12 bosons with Coulomb and linear forces in 2D

In the 2D continuum (ħ = 1), 12 bosons have H = Σ pᵢ²/2 + Σ (−1/rᵢⱼ + rᵢⱼ/10), with 66 pairs. Bound the lowest energy E at zero total momentum.

Final and intermediate bounds are rounded outwards (lower ones down, upper ones up), with their coefficients rounded in the safe direction. Gaps come from the printed numbers.

1. Hall and Post's identity. At zero total momentum Σ pᵢ² = Σ (pᵢ − pⱼ)²/12, so H is 1/6 of a sum over pairs of h = −∇² − 6/r + 0.6r.

2. A Coulomb envelope. Positive powers of r are convex in 1/r, so they lie above their tangents, and −∇² − g/r ≥ −g²/(2ℓ + 1)² at angular momentum ℓ.
Touching at r = 0.08, h ≥ −∇² + 0.096 − 6.00384/r ≥ 0.096 − 6.00384²/1 ≥ −35.96.
So E ≥ 11(−35.96) ≥ −395.6.

3. Local energies. If φu > 0 and Q = r(h − ε)(φu)/φ ≥ 0, then h ≥ ε at that angular momentum, by Barta's inequality. The polynomial u is the series solution of Q = 0, cut off and rounded down.
ε = −35.99, φ = exp(−6.1r): Q = −ru″ − (1 − 12.2r)u′ + (0.1 − 1.22r + 0.6r²)u.
Then u = 1 + 0.1r gives Q ≥ 0.01r + 0.478r² + 0.06r³ ≥ 0.
Hence E ≥ 11(−35.99) ≥ −395.9.

4. A trial state. With all 12 in exp(−r²/2), the relative motion has the oscillator energy 11, half of it kinetic, and Σ⟨1/rᵢⱼ⟩ = 66·√(π/2) ≥ 82.718 and Σ⟨rᵢⱼ⟩ = 66·√(π/2) ≤ 82.719.

5. The upper bound. Stretching that state by t gives ⟨H⟩ ≤ 11/(2t²) − 82.718/t + 8.2719t. At t = 0.133, E ≤ −309.9.

Result: −395.6 ≤ E ≤ −309.9. Relative to the trial state's kinetic energy, (11/2)/0.133² ≈ 311, the gaps are 27.6% (Coulomb envelope) and 27.7% (last polynomial). The pair's numerical solution, which guided each ε, would give −394.9 (uncertified).

Second case. 12 bosons have H = Σ pᵢ²/2 + Σ (−1/rᵢⱼ + rᵢⱼ/4), with 66 pairs.

1. Hall and Post's identity. At zero total momentum Σ pᵢ² = Σ (pᵢ − pⱼ)²/12, so H is 1/6 of a sum over pairs of h = −∇² − 6/r + 3r/2.

2. A Coulomb envelope.
Touching at r = 0.08, h ≥ −∇² + 0.24 − 6.0096/r ≥ 0.24 − 6.0096²/1 ≥ −35.88.
So E ≥ 11(−35.88) ≥ −394.7.

3. Local energies.
ε = −35.82, φ = exp(−6.3r): Q = −ru″ − (1 − 12.6r)u′ + (0.3 − 3.87r + 1.5r²)u.
Then u = 1 + 0.3r gives Q ≥ 0.339r² + 0.45r³ ≥ 0.
Hence E ≥ 11(−35.82) ≥ −394.1.

4. A trial state. As in the last case.

5. The upper bound. Stretching that state by t gives ⟨H⟩ ≤ 11/(2t²) − 82.718/t + 20.680t. At t = 0.132, E ≤ −308.2.

Result: −394.1 ≤ E ≤ −308.2. Relative to the trial state's kinetic energy, (11/2)/0.132² ≈ 316, the gaps are 27.4% (Coulomb envelope) and 27.2% (last polynomial). The pair's numerical solution would give −393.3 (uncertified).

Third case. 12 bosons have H = Σ pᵢ²/2 + Σ (−1/rᵢⱼ + rᵢⱼ), with 66 pairs.

1. Hall and Post's identity. At zero total momentum Σ pᵢ² = Σ (pᵢ − pⱼ)²/12, so H is 1/6 of a sum over pairs of h = −∇² − 6/r + 6r.

2. A Coulomb envelope.
Touching at r = 0.08, h ≥ −∇² + 0.96 − 6.0384/r ≥ 0.96 − 6.0384²/1 ≥ −35.51.
So E ≥ 11(−35.51) ≥ −390.7.

3. Local energies.
ε = −35.09, φ = exp(−6.7r): Q = −ru″ − (1 − 13.4r)u′ + (0.7 − 9.8r + 6r²)u.
Then u = 1 + 0.7r gives Q ≥ 0.07r − 0.86r² + 4.2r³ ≥ 0, as 0.86² ≤ 4·0.07·4.2.
Hence E ≥ 11(−35.09) ≥ −386.0.

4. A trial state. As in the last case.

5. The upper bound. Stretching that state by t gives ⟨H⟩ ≤ 11/(2t²) − 82.718/t + 82.719t. At t = 0.13, E ≤ −300.0.

Result: −386.0 ≤ E ≤ −300.0. Relative to the trial state's kinetic energy, (11/2)/0.13² ≈ 325, the gaps are 27.9% (Coulomb envelope) and 26.5% (last polynomial). The pair's numerical solution would give −385.1 (uncertified).